Handy–Bessis bounds for a superconducting island with Josephson energy −15 cos φ − 1.6 sin 2φ

A superconducting island has H = 4n² + V in units of its charging energy e²/2C, with V = −15 cos φ − 1.6 sin 2φ. The phase φ has period 2π, and n = −i d/dφ counts Cooper pairs, with no cut-off. V has a local minimum of −15.3 at φ ≈ 0.198; a local maximum of 15.3 at φ ≈ 2.94. Bound the lowest level, E₀.

Bounds, including derived ones, are rounded outwards (lower ones down, upper ones up). Widths come from the printed numbers.

The lowest state has no node, so cₜ = ∫ψ cos tφ dφ and sₜ = ∫ψ sin tφ dφ are the moments of a positive measure. For a test function h, (H − E)h = R with
  R = −4h″ + (−15 cos φ − 1.6 sin 2φ − E)h.
At E = E₀, ∫Rψ dφ = 0. Taking h = cos tφ and sin tφ gives
  −7.5cₜ₊₁ + [4t² − E]cₜ − 7.5cₜ₋₁ − 0.8sₜ₊₂ + 0.8sₜ₋₂ = 0
  0.8cₜ₊₂ − 0.8cₜ₋₂ − 7.5sₜ₊₁ + [4t² − E]sₜ − 7.5sₜ₋₁ = 0
With c₀ = 1, in terms of E, c₁, s₁ and c₂,
  s₂ = −0.625E − 9.375c₁
  c₃ = (−375E − 5561c₁ − 320s₁ + 80Es₁)/64
  s₃ = −9.375 + 5c₁ − 1.25Ec₁ − s₁ − 9.375c₂
  c₄ = (−5561 + 800E − 50E² + 15000c₁ − 1500Ec₁ − 5625c₂)/64
  s₄ = (28125E + 412275c₁ + 24000s₁ − 6000Es₁ + 10240c₂ − 640Ec₂)/512

Their Toeplitz matrix must be positive. Where that fails, some h has R > 0, which the integral above forbids at E₀. At E = −11.3,
  h = 3 + 2 cos φ + cos 2φ + 0.4 sin 2φ
  h″ = −2 cos φ − 4 cos 2φ − 1.6 sin 2φ
  R = 18.58 − 21.9 cos φ − 4.6 sin φ + 12.3 cos 2φ + 6.12 sin 2φ − 7.5 cos 3φ − 4.6 sin 3φ + 0.32 cos 4φ − 0.8 sin 4φ
R is positive, with minimum 0.78 at φ ≈ 0.206. As h > 0 too, the local energy E + R/h exceeds E, and E₀ > −11.3 (Barta).
At E = −9.93,
  h = 256.5 + 320 cos φ + 30.8 sin φ + 100 cos 2φ + 31 sin 2φ + 16 cos 3φ + 9 sin 3φ + cos 4φ + 3 sin 4φ
  h″ = −320 cos φ − 30.8 sin φ − 400 cos 2φ − 124 sin 2φ − 144 cos 3φ − 81 sin 3φ − 16 cos 4φ − 48 sin 4φ
  R = 122.245 − 171.74 cos φ − 46.656 sin φ + 70.6 cos 2φ + 95.73 sin 2φ + 2.02 cos 3φ − 97.63 sin 3φ − 21.27 cos 4φ + 74.29 sin 4φ − 0.3 cos 5φ − 35.3 sin 5φ + 2.4 cos 6φ − 0.8 sin 6φ
R is positive, with minimum 0.94 at φ ≈ −0.858. Also h > 0, so E₀ > −9.93.
At E = −7,
  h = −1 − 3 cos φ − cos 2φ − 0.3 sin 2φ
  h″ = 3 cos φ + 4 cos 2φ + 1.2 sin 2φ
  R = 15.74 − 10.5 cos φ + 4.65 sin φ − 0.5 cos 2φ − 5.3 sin 2φ + 7.5 cos 3φ + 4.65 sin 3φ − 0.24 cos 4φ + 0.8 sin 4φ
R is positive, with minimum 1.9 at φ ≈ −0.749. Here h changes sign at φ ≈ ±1.57. Kept only where h < 0, so that hR < 0, the test function is a trial state of energy below E, so E₀ < −7.
At E = −9.83,
  h = −242 − 332 cos φ − 30 sin φ − 96 cos 2φ − 30 sin 2φ − 17 cos 3φ − 9 sin 3φ − cos 4φ − 3 sin 4φ
  h″ = 332 cos φ + 30 sin φ + 384 cos 2φ + 120 sin 2φ + 153 cos 3φ + 81 sin 3φ + 16 cos 4φ + 48 sin 4φ
  R = 135.14 − 210.36 cos φ + 62.1 sin φ + 140.22 cos 2φ − 96 sin 2φ − 75.61 cos 3φ + 100.63 sin 3φ + 29.67 cos 4φ − 77.19 sin 4φ + 0.3 cos 5φ + 36.1 sin 5φ − 2.4 cos 6φ + 0.8 sin 6φ
R is positive, with minimum 2.0 at φ ≈ 0.732. Here h changes sign at φ ≈ −2.78 and 2.57, so E₀ < −9.83.
The table has the best bounds found as more moments are used, each with an exactly checked h. Diagonalization guides the search for E. The interval's width is relative to the first excitation energy, E₁ − E₀ ≈ 10.0.

moments up to | matrix size | E₀ | width | seconds
harmonic 2 | 3 | [−15.4, 15.5] | 3.1 | 0.02
harmonic 4 | 5 | [−10.9, −8.0] | 0.29 | 0.02
harmonic 6 | 7 | [−9.914, −9.844] | 0.0070 | 0.03
harmonic 8 | 9 | [−9.87993, −9.87920] | 7.3×10⁻⁵ | 0.04
harmonic 10 | 11 | [−9.8795636, −9.8795598] | 3.8×10⁻⁷ | 0.06
harmonic 12 | 13 | [−9.8795617, −9.8795616] | 1.0×10⁻⁸ | 0.1

E₀ is concave in the coefficient of sin 2φ in V, with slope ⟨sin 2φ⟩. The same method gives E₀ ≥ −9.931029 at −2 and E₀ ≥ −9.839267 at −1.2. The chords to E₀ ≤ −9.8795616 at −1.6 put ⟨sin 2φ⟩ in [0.100, 0.129], and diagonalization gives 0.115.

Let E* be the lowest level for V = −15 cos φ − 0.8 sin 2φ. With test functions h,
  R = −4h″ + (−15 cos φ − 0.8 sin 2φ − E)h
  −7.5cₜ₊₁ + [4t² − E]cₜ − 7.5cₜ₋₁ − 0.4sₜ₊₂ + 0.4sₜ₋₂ = 0
  0.4cₜ₊₂ − 0.4cₜ₋₂ − 7.5sₜ₊₁ + [4t² − E]sₜ − 7.5sₜ₋₁ = 0
  s₂ = −1.25E − 18.75c₁
  c₃ = (−375E − 5609c₁ − 160s₁ + 40Es₁)/16
  s₃ = −18.75 + 10c₁ − 2.5Ec₁ − s₁ − 18.75c₂
At E = −11,
  h = 2.6 + 2 cos φ + cos 2φ
  h″ = −2 cos φ − 4 cos 2φ
  R = 13.6 − 16.5 cos φ − 0.8 sin φ + 12 cos 2φ − 2.08 sin 2φ − 7.5 cos 3φ − 0.8 sin 3φ − 0.4 sin 4φ
R is positive, with minimum 0.57 at φ ≈ 0.227. Also h > 0, so E* > −11.
At E = −7.5,
  h = −1.5 − 3 cos φ − 0.6 sin φ − cos 2φ
  h″ = 3 cos φ + 0.6 sin φ + 4 cos 2φ
  R = 11.25 − 4.26 cos φ − 5.7 sin φ − cos 2φ + 5.7 sin 2φ + 7.26 cos 3φ + 1.2 sin 3φ + 0.4 sin 4φ
R is positive, with minimum 0.55 at φ ≈ −0.814. Here h changes sign at φ ≈ −1.54 and 2.11, so E* < −7.5.
Moments up to harmonic 12 put E* in [−9.8103389, −9.8103388], and E* − E₀ in [0.0692227, 0.0692229].